One electron on the bare nuclei of C₅H₁₀ (SMILES CC1CCC1)

The 15 nuclei of C₅H₁₀ are fixed by this idealized Z-matrix, in bohr and degrees:
C1
C2 C1 2.86
C3 C2 2.93 C1 116.6
C4 C3 2.92 C2 87.3 C1 −143
C5 C4 2.92 C3 87.4 C2 25
H6 C1 2.07 C2 110.6 C3 −70
H7 C1 2.07 C2 110.6 C3 171
H8 C1 2.07 C2 111.7 C3 50
H9 C2 2.08 C1 110.9 H6 60
H10 C3 2.07 C2 115.7 C1 100
H11 C3 2.07 C2 114.6 C1 −29
H12 C4 2.06 C3 115.8 C2 143
H13 C4 2.07 C3 113.7 C2 −90
H14 C5 2.07 C2 115.7 C1 −100
H15 C5 2.07 C2 114.6 C1 29
One nonrelativistic electron in ℝ³ has H = −½Δ − Σ Zᵢ/rᵢ in atomic units. We enclose the deepest levels of this ion, C₅H₁₀³⁹⁺.

Bounds are rounded outwards (lower ones down, upper ones up). Percentages come from the printed numbers.

Near a nucleus Z, the other 14 attract by Φ + U₁ + U₂ + …, where the multipole Uₗ has the angular mean square (Mₗrˡ)²/(2l+1), so M₁ is the field. Its 1s level should be near e = −Z²/2 − Φ. Distances are shown rounded, but all sums use them unrounded.
C1: Φ = 6/2.86 + 2×6/4.93 + 6/6.60 + 3×1/2.07 + 1/4.09 + 2×1/6.15 + 2×1/5.23 + 1/8.10 + 1/7.85 ≈ 8.095, so e ≈ −26.095. The fields, 0.73 from C2, 0.25 from C3, 0.25 from C5, 0.23 from H6 and 10 more, combine to M₁ = 1.22; M₂ = 0.252 and M₃ = 0.196.
C2: Φ = 6/2.86 + 6/2.93 + 6/4.04 + 6/2.94 + 2×1/4.08 + 1/4.10 + 1/2.08 + 2×1/4.26 + 1/4.23 + 1/5.85 + 1/5.02 + 1/4.24 ≈ 10.202, so e ≈ −28.202. The fields, 0.73 from C1, 0.70 from C3, 0.70 from C5, 0.37 from C4 and 10 more, combine to M₁ = 0.953; M₂ = 0.306 and M₃ = 0.222.
C3: Φ = 6/4.93 + 6/2.93 + 6/2.92 + 6/4.03 + 1/5.58 + 1/6.68 + 1/5.33 + 1/4.18 + 2×1/2.07 + 1/4.24 + 1/4.20 + 1/5.84 + 1/5.02 ≈ 9.373, so e ≈ −27.373. The fields, 0.70 from C4, 0.70 from C2, 0.37 from C5, 0.25 from C1 and 10 more, combine to M₁ = 1.39; M₂ = 0.236 and M₃ = 0.196.
C4: Φ = 6/6.60 + 6/4.04 + 2×6/2.92 + 2×1/7.83 + 1/6.97 + 1/4.95 + 2×1/4.24 + 1/4.18 + 1/2.06 + 1/2.07 + 1/4.19 ≈ 9.023, so e ≈ −27.023. The fields, 0.70 from C3, 0.70 from C5, 0.37 from C2, 0.24 from H12 and 10 more, combine to M₁ = 1.44; M₂ = 0.261 and M₃ = 0.195.
C5: Φ = 6/4.93 + 6/2.94 + 6/4.03 + 6/2.92 + 1/6.68 + 1/5.59 + 1/5.34 + 1/4.18 + 1/5.84 + 1/5.02 + 1/4.25 + 1/4.21 + 2×1/2.07 ≈ 9.368, so e ≈ −27.368. The fields, 0.70 from C4, 0.70 from C2, 0.37 from C3, 0.25 from C1 and 10 more, combine to M₁ = 1.39; M₂ = 0.236 and M₃ = 0.195.

Cutting space into disjoint balls and their exterior, with Neumann conditions, lowers every level. For a nucleus alone in a ball of radius d, the slopes of hydrogen's regular s and p solutions at Zd give floors, in units of Z²: C (d = 0.9) has its first two levels above −0.504×36 and −0.183×36; H (d = 0.6) has no level under −2.557. In C2's ball the others attract by at most Σ Z/(distance − 0.9) ≈ 6/1.96 + 6/2.03 + 6/3.14 + 6/2.04 + 2×1/3.18 + 1/3.20 + 1/1.18 + 2×1/3.36 + 1/3.33 + 1/4.95 + 1/4.12 + 1/3.34, which rounds up to 14.4. The exterior's potential is harmonic, so it is lowest on some ball's surface. For each ball, here are that attraction, the floors under its first two levels, and the floor under the potential on its surface.
ball | others | first | second | surface
C1 | 11.1 | −29.3 | −17.7 | −17.8
C2 | 14.4 | −32.6 | −21.0 | −21.1
C3 | 13.1 | −31.3 | −19.7 | −19.8
C4 | 12.6 | −30.8 | −19.2 | −19.3
C5 | 13.0 | −31.2 | −19.6 | −19.7
H9 (the worst H) | 12.5 | −15.1 | – | −14.2
So at most 5 levels lie under ρ = −21.1, set by C2's surface, and the ground energy is at least −32.6, against −800 for the united atom.

With that count, Temple's lower bound lies about σ²/(−21.1 − e) under the energy of a trial function with variance σ². A plain 1s has σ² ≈ M₁²/Z² + 9M₂²/2Z⁴ + 45M₃²/Z⁶. The factor 1 + Σ Uₗ(1/(lZ²) + r/((l+1)Z)), over l ≤ L, cancels those multipoles and gains about 9M₁²/4Z⁴ + 15M₂²/2Z⁶ + 525M₃²/8Z⁸.
C1: σ² ≈ 1.22²/36 + 0.252²/288 + 0.196²/1037 ≈ 0.042, and with every remainder bounded it is at most 0.043, costing 0.043/5.00 = 0.0086. Polarizing gains 0.0026 + 1.0×10⁻⁵ + 1.5×10⁻⁶, and leaves σ² ≤ 0.00050, 0.00013, 7.5×10⁻⁵ for L = 1, 2, 3.
C2: σ² ≈ 0.953²/36 + 0.306²/288 + 0.222²/1037 ≈ 0.026, and with every remainder bounded it is at most 0.026, costing 0.026/7.10 = 0.0037. Polarizing gains 0.0016 + 1.5×10⁻⁵ + 1.9×10⁻⁶, and leaves σ² ≤ 0.00044, 8.3×10⁻⁵, 2.8×10⁻⁵ for L = 1, 2, 3.
C3: σ² ≈ 1.39²/36 + 0.236²/288 + 0.196²/1037 ≈ 0.054, and with every remainder bounded it is at most 0.055, costing 0.055/6.27 = 0.0088. Polarizing gains 0.0034 + 9.0×10⁻⁶ + 1.5×10⁻⁶, and leaves σ² ≤ 0.00050, 0.00015, 0.00011 for L = 1, 2, 3.
C4: σ² ≈ 1.44²/36 + 0.261²/288 + 0.195²/1037 ≈ 0.058, and with every remainder bounded it is at most 0.059, costing 0.059/5.92 = 0.010. Polarizing gains 0.0036 + 1.1×10⁻⁵ + 1.5×10⁻⁶, and leaves σ² ≤ 0.00060, 0.00017, 0.00012 for L = 1, 2, 3.
C5: σ² ≈ 1.39²/36 + 0.236²/288 + 0.195²/1037 ≈ 0.054, and with every remainder bounded it is at most 0.055, costing 0.055/6.27 = 0.0088. Polarizing gains 0.0034 + 9.0×10⁻⁶ + 1.5×10⁻⁶, and leaves σ² ≤ 0.00050, 0.00015, 0.00011 for L = 1, 2, 3.

Lehmann's method treats the 5 functions together: if (H−λ)(H−ρ) is negative on the span of m of them, m levels lie between λ and ρ. Terms between sites are bounded by Cauchy–Schwarz. This and Ritz's upper bounds take 0.8 s of interval arithmetic. The table has each level's enclosure without polarization, its widths before rounding as L grows, and the best enclosure.
level | near | L=0 | widths at L=1, 2, 3 | best | width/Φ
1 | C2 | [−28.2054, −28.2017] | 6×10⁻⁵, 1×10⁻⁵, 4×10⁻⁶ | [−28.203361, −28.203356] | 5×10⁻⁵%
2 | C3 | [−27.3816, −27.3728] | 8×10⁻⁵, 2×10⁻⁵, 2×10⁻⁵ | [−27.37630, −27.37627] | 0.0003%
3 | C5 | [−27.3763, −27.3675] | 8×10⁻⁵, 2×10⁻⁵, 2×10⁻⁵ | [−27.37097, −27.37094] | 0.0003%
4 | C4 | [−27.0330, −27.0231] | 0.0001, 3×10⁻⁵, 2×10⁻⁵ | [−27.02677, −27.02674] | 0.0003%
5 | C1 | [−26.1034, −26.0948] | 0.0001, 2×10⁻⁵, 1×10⁻⁵ | [−26.09753, −26.09751] | 0.0002%

Only the rounding of the Z-matrix makes Φ differ within {C3, C5}, which symmetry would make equivalent. The C levels spread over at least 2.10, from C2 up to C1. To more digits C4's e is in [−27.0231239, −27.0231238], so level 4 lies between 0.00361 and 0.00365 below it. The balls' −32.6 was 16% too low.